Stretching zero-point energy of singlet GeF₂

Consider the 2 bonds of singlet GeF₂, leaving out all other motion: 1 and 2 are Ge–F (1.758 Å, a = 1.83 Å⁻¹). With Δrᵢ a bond's extension and aᵢ its Morse parameter, let xᵢ = aᵢΔrᵢ ∈ ℝ, pᵢ = −i∂/∂xᵢ and yᵢ = 1 − exp(−xᵢ). Wilson's kinetic matrix and B3LYP/def2-TZVPP force constants, rounded and without couplings under 0.4%, give symmetric matrices g and f. In cm⁻¹, H = p·gp + y·fy, with

p·gp = 3.74(p₁² + p₂²) − 0.2p₁p₂,
y·fy = 29200(y₁² + y₂²) + 3600y₁y₂.

Bound its lowest eigenvalue E. All claims are about this model, not about experiment.

Bounds, including any figure marked "at least" or "at most", are rounded outwards (lower ones down, upper ones up); within lower bounds, ε and d·η/2 are rounded up, and the bonds' energies down. The percentages below come from the printed numbers.

Uncoupled, each bond would be a Morse oscillator with energy √(gᵢᵢfᵢᵢ) − gᵢᵢ/4, in all 2·329.5313 = 659.0626. Since |2gᵢⱼpᵢpⱼ| ≤ ε(gᵢᵢpᵢ² + gⱼⱼpⱼ²) for ε = |gᵢⱼ|/√(gᵢᵢgⱼⱼ), and likewise for f, paying for the cross terms leaves the shares (0.973, 0.973) of the gᵢᵢ and (0.938, 0.938) of the fᵢᵢ. So E ≥ 2·314.79 = 629.58, and with one quantum in bond 1 the next level is at least 1253.72.

Completing a square with any vector field F(x) gives p·gp ≥ div F − F·g⁻¹F. Take F = N(y − η) for a matrix N with diagonal d, so that div F = Σdᵢ(1 − yᵢ), and put η = f⁻¹d/2. What remains is a quadratic form, and

E ≥ tr N − d·η/2 whenever f − Nᵀg⁻¹N ⪰ 0.

For N = diag(324.3, 324.3) that matrix has the pivots 1060, 23.6, and E ≥ 648.6 − 1.70. The choice N = √(gf) makes the matrix vanish. Its trace is half the sum of the harmonic frequencies 648.7, 671.8, which before their rounding is at least 660.2868. It has d = (330.14, 330.14) and η = (0.00532, 0.00532), whose unrounded values give d·η/2 ≤ 1.7580. A rounded version that passes the test exactly is N = [330.14, 5.77; 5.77, 330.14], which gives 658.5220.

From above, take the product of exp(−bᵢ(1 − mᵢ)xᵢ + bᵢyᵢ), with b = (88.36, 88.36) and means ⟨y⟩ = m = (0.00533, 0.00533). Its energy is 328.705 (kinetic) + 328.705 (variances) + 1.761 (m·fm). Ritz's method multiplies it by polynomials in y. Each distance below is to the best opposite bound, 658.530116 or 658.530117, relative to the anharmonic correction 1.7580.

method | bound | distance | time
N diagonal | ≥ 646.90 | 662% | 10 ms
N full (4 entries) | ≥ 658.5288 | 0.075% | 1 ms
degree 0 (1 function) | ≤ 659.18 | 37% | 10 ms
degree 2 (6 functions) | ≤ 658.5334 | 0.19% | 10 ms
degree 4 (15 functions) | ≤ 658.530128 | 0.00068% | 10 ms
degree 6 (28 functions) | ≤ 658.530117 | 5.7×10⁻⁵% | 10 ms

Temple's inequality, with the variance 6.605×10⁻⁵ at degree 6 and the next level's bound 1253.72, gives E ≥ 658.530116. That beats the full N. So 658.530116 ≤ E ≤ 658.530117 for singlet GeF₂, and the uncoupled value is too high by at least 0.53.

Relative to the diagonal, bonds 1 and 2 are coupled by −0.027 in g and 0.062 in f, and their y's have correlation −0.044 in the Ritz state. Ignoring it costs at most 12 from below (N diagonal) and at most 0.65 from above (a product).

Gaps and ratios use the printed bounds unless stated. Intermediate decimals and uncertified values are each rounded from full precision. The final lower bound is from Temple's inequality. The rounded N that is printed proves less.